From density inequalities to an energy bound: Au⁶⁹⁺

Au⁶⁹⁺ (neon-like gold) has 10 electrons and a fixed nucleus, with H = Σᵢ(−½∇ᵢ² − 79/rᵢ) + W (continuum, nonrelativistic, atomic units), where W sums 1/rᵢⱼ over 45 pairs. A state with density ρ has kinetic energy T ≥ K∫ρ^(5/3) with K = 2.235 (Lieb–Thirring, with Frank, Hundertmark, Jex and Nam's constant), and ⟨W⟩ ≥ D(ρ) − C∫ρ^(4/3) with C = 1.68 (Lieb–Oxford), where D is the Hartree energy. Use them to bound Au⁶⁹⁺'s lowest energy E.

Bounds are rounded outwards (lower ones down, upper ones up). Gaps and percentages come from the printed numbers.

The Hartree–Fock determinant 1s² 2s² 2p⁶ ¹S gives E ≤ −11804. It has T = 11805 against K∫ρ^(5/3) = 8652, and a repulsion 133 below its Hartree energy against the allowance C∫ρ^(4/3) = 278 (ρ spherically averaged). So Lieb–Thirring gives away 3153, or 27% of T, and Lieb–Oxford 145.

Without W, Lieb–Thirring gives E ≥ −1.471 × 79² × 10^(1/3) ≥ −19779, where the exact shells give −79²(2/2 + 8/8) ≥ −12482. To keep W, use D(ρ) ≥ ∫Vρ − D(σ), which drops D(ρ − σ) ≥ 0. Here σ is a sum of Gaussians of charges q and radii a, with the potential V = Σq erf(r/a)/r. Then E ≥ 10μ − D(σ) + ∫min[Kρ^(5/3) − Cρ^(4/3) − (79/r − V + μ)ρ], minimized over ρ at each point. With (q, a) = (0.09, 0.0014), (0.57, 0.0064), (2.22, 0.02), (7.12, 0.052) and μ = −550, E ≥ −19108. That is still 6626 below the bare shells.

Instead, apply Lieb–Thirring only to a share ε of T, just to tame the concave term, and keep the rest exact. As f(ρ) = εKρ^(5/3) − Cρ^(4/3) ≥ −C²ρ/(4εK), that costs about εT + 10C²/(4εK) = 11805ε + 3.16/ε, which suggests ε ≈ 0.016. The full bound is best at ε = 0.016, which leaves 10 electrons in h = −0.492∇² − 79/r + V − C²/(0.064K), a shift of about 19.7. Then (q, a) = (1.26, 0.011), (3.96, 0.045), (4.78, 0.07) gives D(σ) ≤ 801.0 (the unrounded sum of self-energies near 57.6, 139, 130 and cross terms near 122, 95.9, 257) and, per electron, the lower bounds 1s² −2949.2, 2s² −681.4, 2p⁶ −666.3, so E ≥ −11259.0 − 801.0 ≥ −12060.

A better line under f is a tangent to its convex envelope g, taken at the local value of σ: f(ρ) ≥ g(σ) + g′(σ)(ρ − σ). For ε = 0.02, g = f above ρ = (C/(2εK))³ = 6636, where the determinant has about 2.4 electrons. Now h = −0.49∇² − 79/r + V + g′(σ), with (q, a) = (0.26, 0.0066), (1.41, 0.015), (8.26, 0.059). The tables give its terms at a few radii (adding V's parts as rounded), and then its filled levels beside the unscreened ones.

r | σ | V | g′(σ)
0.01 | 71500 | 25 + 92 + 156 = 273 | 35.4
0.02 | 19100 | 13 + 66 + 152 = 231 | −6.64
0.05 | 3520 | 5 + 28 + 127 = 160 | −15.8
0.1 | 408 | 2.6 + 14.1 + 81.2 = 97.9 | −15.8
0.2 | 0.0738 | 1.3 + 7.0 + 41.3 = 49.6 | −15.8

subshell | electrons | −79²/(1.96n²) | determinant's orbital energy | level ≥
1s | 2 | −3184 | −2935 | −2927.4
2s | 2 | −796 | −670 | −677.6
2p | 6 | −796 | −655 | −664.7

With D(σ) ≤ 800.3 (the unrounded sum of self-energies near 4.09, 52.9, 461 and cross terms near 25.2, 40.8, 216) and ∫[σg′(σ) − g(σ)] ≤ 39.1, E ≥ −11198.2 − 800.3 − 39.1 ≥ −12038. Other shares, with σ refitted, give:

ε | constant shift: E ≥ | tangent: E ≥ | gain
0.005 | −12363 | −12363 | none
0.01 | −12107 | −12105 | 2
0.04 | −12238 | −12083 | 155
0.08 | −12727 | −12215 | 512

Evaluating each step in the determinant splits the gap (uncertified):

step | constant, ε = 0.016 | tangent, ε = 0.02
Lieb–Oxford | 145.0 | 145.0
Lieb–Thirring on εT | 50.4 | 63.1
replacing f by a line | 57.8 | 22.7
D(ρ − σ) | 0.2 | 0.1
the rest (orbital relaxation, mesh and rounding) | 2.6 | 3.1

The pointwise, constant and tangent bounds miss the determinant by 62%, 2.2% and 2.0% of its energy. In the last, Lieb–Oxford causes 62% of the gap. The bound −12038 closes 65% of the bare shells' gap. Onsager's smearing, which needs no share of T, gives the best bound, E ≥ −11917. The pointwise, constant and tangent bounds took 0.5, 0.6 and 3 seconds, but the constant one started from the σ of Onsager's bound, which took 2.